Hydrogen in a hard sphere with an electric field and a magnetic field

In atomic units and without spin, H = ½(p + A)² − 1/r + z, with A = 2(−y, x, 0), in the continuum ball r < 2, with ψ = 0 at its wall. Enclose E, the lowest level with L_z = 0. Levels are counted within that sector.

Bounds are rounded outwards (lower ones and floors down, upper ones up). Gaps come from the printed numbers.

Split off U = z + 2(x² + y²), which is at least −2 in the ball. The rest, including 2L_z, separates, and local energies bound its first levels:
level | orbital | at least | with U = −2
1 | 1s | −0.126 | −2.126
2 | 2p | 1.576 | −0.424
3 | 3d | 3.327 | 1.327
4 | 2s | 3.327 | 1.327
5 | 4f | 5.342 | 3.342

Try f = (2 − r)Y(0, 0), where Y(ℓ, m) are normalized spherical harmonics with Condon–Shortley signs.
  zY(0, 0) = r[(√3/3)Y(1, 0)], and ⟨r⟩ = 1.
  (x² + y²)Y(0, 0) = r²[(2/3)Y(0, 0) − (2√5/15)Y(2, 0)], and ⟨r²⟩ = 8/7.
With ⟨½p²⟩ = 5/4 and ⟨1/r⟩ = 5/4, E ≤ 1.25 − 1.25 + 32/21 ≤ 1.524, and the variance is 4.081. Temple's bound E ≥ ⟨H⟩ − variance/(ρ − ⟨H⟩) needs a floor ρ under level 2 but above ⟨H⟩, and −0.424 is too low.

To raise it, replace U by sU − 2(1 − s), so that every level rises with s. A floor ρ for one level then stays valid at larger s. There, each negative root of (H − ρ)v = μ(H − ρ)²v in a basis gives a floor ρ + 1/μ for one of the levels below (Lehmann). With 105 polynomials, and each s chosen beforehand from their Ritz values:
s | floor used | new floors, from level 1 | seconds, given the matrices
0.4 | 3.342 for level 5 | −0.936, 0.763, 2.480, 3.099 | 0.006
0.55 | 3.099 for level 4 | −0.525, 1.176, 2.915 | 0.005
1 | 2.915 for level 3 | 0.619, 2.327 | 0.005
With ρ = 2.327 as the floor for level 2, the single function f gives E ≥ 1.5238 − 4.081/0.8032 ≥ −3.6. Four orthogonal functions, each normalized, do better:
function | row of H | row of H² | coefficient
(2 − r)Y(0, 0) | 1.524, 1.669, 0.617, −0.823 | 6.403, 13.907, 2.996, −7.122 | 10
(2 − r)(r − 1)Y(0, 0) | 1.669, 5.278, 0.408, −0.871 | 13.907, 44.626, 4.906, −13.341 | −3
r(2 − r)Y(1, 0) | 0.617, 0.408, 3.083, 0.667 | 2.996, 4.906, 15.353, 4.776 | −1
r²(2 − r)Y(2, 0) | −0.823, −0.871, 0.667, 5.689 | −7.122, −13.341, 4.776, 48.211 | 1
That mixture has ⟨H⟩ ≈ 86.074/111 ≈ 0.775, ⟨H²⟩ ≈ 168.648/111 ≈ 1.519 and variance 0.918, so 0.18 ≤ E ≤ 0.78.

Lehmann's lower bound is Temple's for the best mixture. Here it and Ritz's upper bound use polynomials in r, x, y and z that vanish at the wall, and Δ ≈ 1.71 is the distance to level 2.
degree | functions | Lehmann from 2.327 | Ritz | gap/Δ | seconds, given the matrices
1 | 1 | −3.6 | 1.6 | 3.0 | 0.004
2 | 3 | 0.16 | 0.81 | 0.38 | 0.004
3 | 6 | 0.48 | 0.67 | 0.11 | 0.004
4 | 10 | 0.595 | 0.629 | 0.020 | 0.004
5 | 15 | 0.6181 | 0.6213 | 0.0019 | 0.004
7 | 28 | 0.619766 | 0.619839 | 4.3e-5 | 0.004
9 | 45 | 0.6198119 | 0.6198164 | 2.6e-6 | 0.005
11 | 66 | 0.619816164 | 0.619816202 | 2.2e-8 | 0.007
The first floor, −0.424, is below E itself.

The best function has ⟨z⟩ ≈ −0.336 (f has 0) and ⟨x² + y²⟩ ≈ 0.373 (f has 0.762), and its largest weights are 0.8810 on Y(0, 0), 0.0859 on Y(1, 0), 0.0296 on Y(2, 0), 0.0030 on Y(3, 0) and 4.8e-4 on Y(4, 0) (uncertified).

Scaling the applied fields:
factor | steps in s | level 2's floor before | after | lower | upper
0.1 | 1 | 1.376 | 1.585 | −0.11509 | −0.11508
0.3 | 1 | 0.976 | 1.662 | −0.03834 | −0.03833
0.7 | 1 | 0.176 | 1.823 | 0.29027 | 0.29028
1 | 3 | −0.424 | 2.327 | 0.61981 | 0.61982
1.3 | 4 | −1.024 | 2.684 | 0.97411 | 0.97412